A two-dimensional donor with Rashba and Dresselhaus couplings, in a Zeeman field

In effective atomic units, H = ½p² + 1.25σ_xp_y − 0.75σ_yp_x − 0.1σ_z − 1/r, with Pauli matrices σ. The Rashba and Dresselhaus constants are 1 and 0.25, with x along [110]. Enclose E, the second level with J_z = L_z + σ_z/2 ≡ 1/2 mod 2, in the 2D continuum.

Bounds, including intermediate ones, are rounded outwards (lower ones down, upper ones up), and each ε up to which W ≥ 0 is proved is rounded down. Gaps and percentages come from the printed numbers.

Without the attraction, H₀ has the lowest band ½p² − √((1.25p_y)² + (0.75p_x)² + 0.1²). At its minimum the spin makes an angle with the field whose cosine is 0.064, and the energy is E₀ = −1.25²/2 − 0.1²/3.125 = −0.78445.

Giving 0.17p² to the attraction puts its second level in this sector, n = 3/2, at −(2/9)/0.34. Then the band of H₀ − 0.17p² starts at −1.25²/1.32 − 0.66·0.1²/3.125 ≥ −1.1859. Together, E ≥ −1.8395.

To prove E ≥ ε, show that H − ε has at most one negative eigenvalue. For a share t of the kinetic energy, write H − ε = [t(p² + λ²)/2 − 1/r] + W. The bracket is diagonal in the Sturmians, which are Coulomb functions with the common exponent λ and ⟨1/r⟩ = 1. Its entries are tλn − 1, with n = radial nodes + |m| + ½, so only the first few are negative. If W ≥ 0, then W ≥ WP(PWP)⁻¹PW for any projector P (Aronszajn), and with P on a few Sturmians that leaves a finite matrix.

Now P takes all Sturmians with n ≤ N. The upper bound is Rayleigh–Ritz's in the same shells, with its own λ, and both are checked in interval arithmetic.
N | functions | λ | t | lower | upper | gap/binding | seconds, given λ
3/2 | 4 | 1.7 | 0.29 | −1.53 | −0.32 | 3.3 | 0.009
5/2 | 9 | 1.7 | 0.22 | −1.33 | −1.00 | 0.90 | 0.01
9/2 | 25 | 1.5 | 0.19 | −1.184 | −1.130 | 0.15 | 0.01
13/2 | 49 | 1.5 | 0.179 | −1.1565 | −1.1494 | 0.019 | 0.02
19/2 | 100 | 1.5 | 0.177 | −1.15269 | −1.15238 | 8.4e-4 | 0.03
27/2 | 196 | 1.5 | 0.177 | −1.1525619 | −1.1525590 | 7.9e-6 | 0.07
39/2 | 400 | 1.5 | 0.17 | −1.1525607729 | −1.1525607704 | 6.8e-9 | 0.2
The binding energy obeys 0.3681107704 ≤ E₀ − E ≤ 0.3681107729, and relative gaps use its lower end. The earlier lower bound falls short of the best upper one by 187% (shared kinetic energy).

Keeping only the lowest angular momenta, at N = 19/2 and the same λ, with t searched afresh:
max abs(m) | its weight in ψ at N = 39/2 (uncertified) | lower | upper
0 | 0.0311 | −1.93 | −0.32
1 | 0.3826 | −1.52 | −0.89
2 | 0.3895 | −1.31 | −1.067
3 | 0.1011 | −1.215 | −1.098
4 | 0.0743 | −1.172 | −1.1430

At N = 19/2 and λ = 1.5, a small t leaves more Sturmians with tλn < 1, and a large t makes W ≥ 0 fail sooner:
t | 1/(tλ) | W ≥ 0 is proved up to ε = | lower
0.02 | 33.3 | −0.8229 | none found
0.04 | 16.7 | −0.8619 | none found
0.1 | 6.67 | −0.9835 | −1.1537
0.177 | 3.77 | −1.1511 | −1.15269
0.35 | 1.90 | −1.5978 | −1.598

The best Ritz function's moments (uncertified) are ⟨1/r⟩ ≈ 0.701, ⟨r⟩ ≈ 1.93, ⟨σ_xp_y⟩ ≈ −1.05, ⟨σ_yp_x⟩ ≈ 0.392 and ⟨σ_z⟩ ≈ 0.00667.

Other levels, bounded the same way:
sector | level | lower | upper | level − E ≥ | ≤
J_z ≡ −1/2 mod 2 | 1 | −2.90647 | −2.90637 | −1.75391 | −1.75380
J_z ≡ 1/2 mod 2 | 1 | −3.02277 | −3.02269 | −1.87021 | −1.87012

Varying the Zeeman field:
Zeeman field | E₀ | binding at least | at most
0 | −0.78125 | 0.37420 | 0.37421
0.05 | −0.7821 | 0.37107 | 0.37108
0.1 | −0.7845 | 0.36811 | 0.36812
0.2 | −0.7941 | 0.36277 | 0.36278
0.4 | −0.8325 | 0.35499 | 0.35500